Proving Temple's hypothesis for ¹A₁, ³A₁ and ³B₂ in two electrons on charges 1, 1, 1/2 and 1 (60° rhombus, R = 2 bohr)

Two electrons move in the continuum around fixed point charges: X(1), X(2), X(3) and X(4) go round a rhombus of side R, whose angle at X(1) is 60°, where R = 2. In atomic units Ĥ = h₁ + h₂ + 1/r₁₂, with h = −∇²/2 − 1/r_X(1) − 1/r_X(2) − (1/2)/r_X(3) − 1/r_X(4). Energies omit the Coulomb energy among the centres, 2·(1/2)/2 + 3·1/2 + (1/2)/3.464 ≈ 2.144. The point group is C2v, with X(1) at (0, 0, 1.48), X(2) at (0, 1.00, −0.25), X(3) at (0, 0, −1.98) and X(4) at (0, −1.00, −0.25). In each of the sectors ¹A₁ (totally symmetric), ³A₁ and ³B₂ (transforming like y), the levels are E₀ ≤ E₁ ≤ …, with each multiplet counted once. How much repulsion must a bound on E₁ keep for Temple's inequality to bound E₀?

Bounds are rounded outwards (lower ones and ρ down, upper ones up). Gaps and widths come from the printed numbers, and the gaps are rounded up.

For a normalized ψ of K symmetrized correlated Gaussians, λ = ⟨Ĥ⟩ is an upper bound and r = (Ĥ − λ)ψ is the residual. If λ < ρ ≤ E₁, then (Ĥ − E₀)(Ĥ − ρ) ≥ 0, which gives Temple's E₀ ≥ λ − ‖r‖²/(ρ − λ). Even with half its kinetic energy, h is certified to stay above −2.5. So with T the electrons' kinetic energy and any s > 0, Ĥ + c ≥ (T + s)/2 for c = 5 + s/2. Dividing the product by Ĥ + c discounts the residual's short wavelengths, and gives the weighted bound E₀ ≥ λ − μ(ρ + c)/(ρ − λ) for a certified μ ≥ 2⟨r|(T + s)⁻¹|r⟩. Both norms are rounded up far enough to cover the rounding of λ.

The states of h below −0.3 are counted by the eigenvalues above 1 of its Birman–Schwinger kernel. Expanding that in 1540 Sturmians, with a bound on the rest, shows that eigenvalue number 30 is at most 0.966, so there are only 29: 12×a₁ + 7×b₂ + 7×b₁ + 3×a₂. Gaussian orbitals |i⟩ approximate those, and 5×a₁ + 2×b₂ + b₁ + a₂ more, marked °, allow for correlation. Bounds on their residuals prove h ≥ Σ eᵢ|i⟩⟨i| − 0.3(1 − P), where P projects on all 38. These are the main ones used below, with their radius about the centre of charge, their mean inverse distance from each kind of centre (which shows where they sit) and their e:

orbital | √⟨r²⟩ | ⟨1/r_X(1)⟩ | ⟨1/r_X(2)⟩ | ⟨1/r_X(3)⟩ | e
1a₁ | 1.44 | 0.71 | 0.83 | 0.48 | −1.9466
2a₁ | 2.03 | 0.90 | 0.55 | 0.52 | −1.3490
1b₂ | 1.88 | 0.47 | 0.83 | 0.44 | −1.3288
3a₁ | 3.0 | 0.41 | 0.46 | 0.61 | −0.8803
4a₁ | 3.3 | 0.41 | 0.39 | 0.37 | −0.7593
2b₂ | 3.3 | 0.40 | 0.38 | 0.33 | −0.6887
5a₁ | 3.6 | 0.32 | 0.34 | 0.29 | −0.6167
3b₂ | 4.3 | 0.26 | 0.35 | 0.28 | −0.6076
6a₁ | 4.5 | 0.34 | 0.28 | 0.27 | −0.5947
7a₁ | 6.0 | 0.22 | 0.24 | 0.25 | −0.4547
4b₂ | 5.2 | 0.24 | 0.23 | 0.24 | −0.4005
8b₂° | 4.2 | 0.51 | 0.50 | 0.34 | −0.1454
17a₁° | 4.3 | 0.76 | 0.44 | 0.34 | −0.0758

Without repulsion a configuration has its bare energy, the sum of its e. A state with an electron outside P is only known to lie above −1.9466 − 0.3 = −2.2466, a ceiling on every bound from these orbitals. Bazley's projection restores part of the repulsion: by Cauchy–Schwarz, 1/r₁₂ is at least the operator that is (Q r₁₂ Q)⁻¹ on a set Q of configurations and 0 elsewhere, so that replacement lowers every level. A bound is set either by an eigenvalue of the matrix inside Q or by something left outside. Q starts from the lowest two configurations. Each later step adds the lowest one outside if that holds the bound down, and otherwise the one that gains most at that step. The first few give a certificate: with their bare energies D on a diagonal and a rounded matrix M ≥ Q r₁₂ Q, completing squares in D + M⁻¹ − x leaves as many negative ones as there are eigenvalues below x. That is done with the exact M⁻¹ and shown rounded, without terms under 0.0005, and rounding M and x can leave it a little below the table's row for the same configurations. The conclusions use each table's last row, and not these short certificates. Each table also shows how far below λ the two bounds on E₀ fall with that ρ, rounded up.

¹A₁ has 17·18/2 (a₁⊗a₁) + 9·10/2 (b₂⊗b₂) + 8·9/2 (b₁⊗b₁) + 4·5/2 (a₂⊗a₂) = 244 configurations. With K = 256 (96 s), λ = −3.2770795, ‖r‖² = 0.0118, s = 1, c = 5.5 and μ = 3.28×10⁻⁶.

added to Q | its bare energy | ρ set by | ρ | ρ − λ | Temple gap | weighted gap
nothing |  | 1a₁ 2a₁ | −3.296 | −0.0189205 | no bound | no bound
(1a₁)² | −1.9466 − 1.9466 = −3.8932 | 1a₁ 2a₁ | −3.296 | −0.0189205 | no bound | no bound
1a₁ 2a₁ | −1.9466 − 1.3490 = −3.2956 | 1a₁ 3a₁ | −2.827 | 0.4500795 | 0.0263 | 0.0000195
1a₁ 3a₁ | −1.9466 − 0.8803 = −2.8269 | Q's matrix | −2.781 | 0.4960795 | 0.0238 | 0.0000180
1a₁ 6a₁ | −1.9466 − 0.5947 = −2.5413 | Q's matrix | −2.773 | 0.5040795 | 0.0235 | 0.0000178
1a₁ 17a₁° | −1.9466 − 0.0758 = −2.0224 | Q's matrix | −2.767 | 0.5100795 | 0.0232 | 0.0000176
2a₁ 4a₁ | −1.3490 − 0.7593 = −2.1083 | Q's matrix | −2.762 | 0.5150795 | 0.0230 | 0.0000175
all 244 |  | Q's matrix | −2.734 | 0.5430795 | 0.0218 | 0.0000168

In this order it takes two configurations to lift ρ above λ. For the first three, with x = −2.781:

rows of M | rows of M⁻¹, to four decimals | diagonal of D + M⁻¹ − x
1.866  −0.010  −0.408 | 0.5523  0.0075  0.0747 | −0.5599
−0.010  1.940  −0.121 | 0.0075  0.5169  0.0217 | 0.0023
−0.408  −0.121  3.027 | 0.0747  0.0217  0.3413 | 0.2954

The quadratic form is about −0.560(v₁ − 0.013v₂ − 0.133v₃)² + 0.305(v₃ + 0.074v₂)² + 0.0007v₂². Outside Q nothing is below 1a₁ 4a₁ at −2.7059, so E₁ ≥ −2.781.

³A₁ has 17·16/2 (a₁⊗a₁) + 9·8/2 (b₂⊗b₂) + 8·7/2 (b₁⊗b₁) + 4·3/2 (a₂⊗a₂) = 206 configurations. With K = 256 (110 s), λ = −2.8796009, ‖r‖² = 0.0129, s = 1, c = 5.5 and μ = 4.53×10⁻⁶.

added to Q | its bare energy | ρ set by | ρ | ρ − λ | Temple gap | weighted gap
nothing |  | 1a₁ 3a₁ | −2.827 | 0.0526009 | 0.246 | 0.0002302
1a₁ 2a₁ | −1.9466 − 1.3490 = −3.2956 | 1a₁ 3a₁ | −2.827 | 0.0526009 | 0.246 | 0.0002302
1a₁ 3a₁ | −1.9466 − 0.8803 = −2.8269 | 1a₁ 4a₁ | −2.706 | 0.1736009 | 0.0744 | 0.0000730
1a₁ 4a₁ | −1.9466 − 0.7593 = −2.7059 | 1a₁ 5a₁ | −2.564 | 0.3156009 | 0.0409 | 0.0000422
1a₁ 5a₁ | −1.9466 − 0.6167 = −2.5633 | 1a₁ 6a₁ | −2.542 | 0.3376009 | 0.0383 | 0.0000397
1a₁ 6a₁ | −1.9466 − 0.5947 = −2.5413 | Q's matrix | −2.510 | 0.3696009 | 0.0350 | 0.0000367
1a₁ 7a₁ | −1.9466 − 0.4547 = −2.4013 | Q's matrix | −2.506 | 0.3736009 | 0.0346 | 0.0000364
all 206 |  | Q's matrix | −2.492 | 0.3876009 | 0.0333 | 0.0000352

Dropping the repulsion already gives ρ > λ. For the first three, with x = −2.511:

rows of M | rows of M⁻¹, to four decimals | diagonal of D + M⁻¹ − x
2.63  −0.12  −0.09 | 0.3813  0.0155  0.0113 | −0.4033
−0.12  3.13  −0.24 | 0.0155  0.3219  0.0233 | 0.0060
−0.09  −0.24  3.37 | 0.0113  0.0233  0.2987 | 0.1038

The quadratic form is about −0.403(v₁ − 0.038v₂ − 0.028v₃)² + 0.104(v₃ + 0.228v₂)² + 0.0011v₂². Outside Q nothing is below 1a₁ 5a₁ at −2.5633, so E₁ ≥ −2.5633.

³B₂ has 17·9 (a₁⊗b₂) + 8·4 (b₁⊗a₂) = 185 configurations. With K = 256 (110 s), λ = −2.8441878, ‖r‖² = 0.0104, s = 1, c = 5.5 and μ = 3.26×10⁻⁶.

added to Q | its bare energy | ρ set by | ρ | ρ − λ | Temple gap | weighted gap
nothing |  | 2a₁ 1b₂ | −2.678 | 0.1661878 | 0.0626 | 0.0000554
1a₁ 1b₂ | −1.9466 − 1.3288 = −3.2754 | 2a₁ 1b₂ | −2.678 | 0.1661878 | 0.0626 | 0.0000554
2a₁ 1b₂ | −1.3490 − 1.3288 = −2.6778 | 1a₁ 2b₂ | −2.636 | 0.2081878 | 0.0500 | 0.0000449
1a₁ 2b₂ | −1.9466 − 0.6887 = −2.6353 | 1a₁ 3b₂ | −2.555 | 0.2891878 | 0.0360 | 0.0000332
1a₁ 3b₂ | −1.9466 − 0.6076 = −2.5542 | 1a₁ 4b₂ | −2.348 | 0.4961878 | 0.0210 | 0.0000208
1a₁ 4b₂ | −1.9466 − 0.4005 = −2.3471 | Q's matrix | −2.337 | 0.5071878 | 0.0206 | 0.0000204
1a₁ 8b₂° | −1.9466 − 0.1454 = −2.0920 | Q's matrix | −2.334 | 0.5101878 | 0.0204 | 0.0000203
all 185 |  | Q's matrix | −2.326 | 0.5181878 | 0.0201 | 0.0000200

Dropping the repulsion already gives ρ > λ. For the first three, with x = −2.337:

rows of M | rows of M⁻¹, to four decimals | diagonal of D + M⁻¹ − x
2.55  0.00  −0.07 | 0.3924  0.0000  0.0082 | −0.5460
0.00  2.66  0.00 | 0.0000  0.3759  0.0000 | 0.0351
−0.07  0.00  3.35 | 0.0082  0.0000  0.2987 | 0.0004

The quadratic form is about −0.546(v₁ − 0.015v₃)² + 0.0351v₂² + 0.0005v₃². Outside Q nothing is below 1a₁ 3b₂ at −2.5542, so E₁ ≥ −2.5542.

Below, E₀ is enclosed by λ and the smallest gap. Separate Ritz calculations bound E₁ from above. The width of E₀'s enclosure is given relative to the ionization energy (the ion's ground energy, from a separate trial function, less this level's upper bound: −1.946 + 3.277 = 1.331 for ¹A₁, −1.946 + 2.879 = 0.933 for ³A₁, −1.946 + 2.844 = 0.898 for ³B₂).

sector | leading configurations of E₀ → E₁ (uncertified) | E₀ | width | E₁ | E₁ − E₀
¹A₁ | (1a₁)² (94%) → 1a₁ 2a₁ (90%) | [−3.2770963, −3.2770795] | 0.0013% | [−2.734, −2.713] | [0.543, 0.565]
³A₁ | 1a₁ 2a₁ (98%) → 1a₁ 3a₁ (88%) | [−2.8796361, −2.8796009] | 0.0038% | [−2.492, −2.484] | [0.387, 0.396]
³B₂ | 1a₁ 1b₂ (98%) → 1a₁ 2b₂ (86%) | [−2.8442078, −2.8441878] | 0.0022% | [−2.326, −2.317] | [0.518, 0.528]

The second Ritz value of ψ's Gaussians, −2.298 in ³B₂, is above E₁ and would be a false ρ. The lowest triplet is ³A₁, as the same methods give ³B₂ ≥ −2.8442078, ³B₁ ≥ −2.5682 and ³A₂ ≥ −2.2811.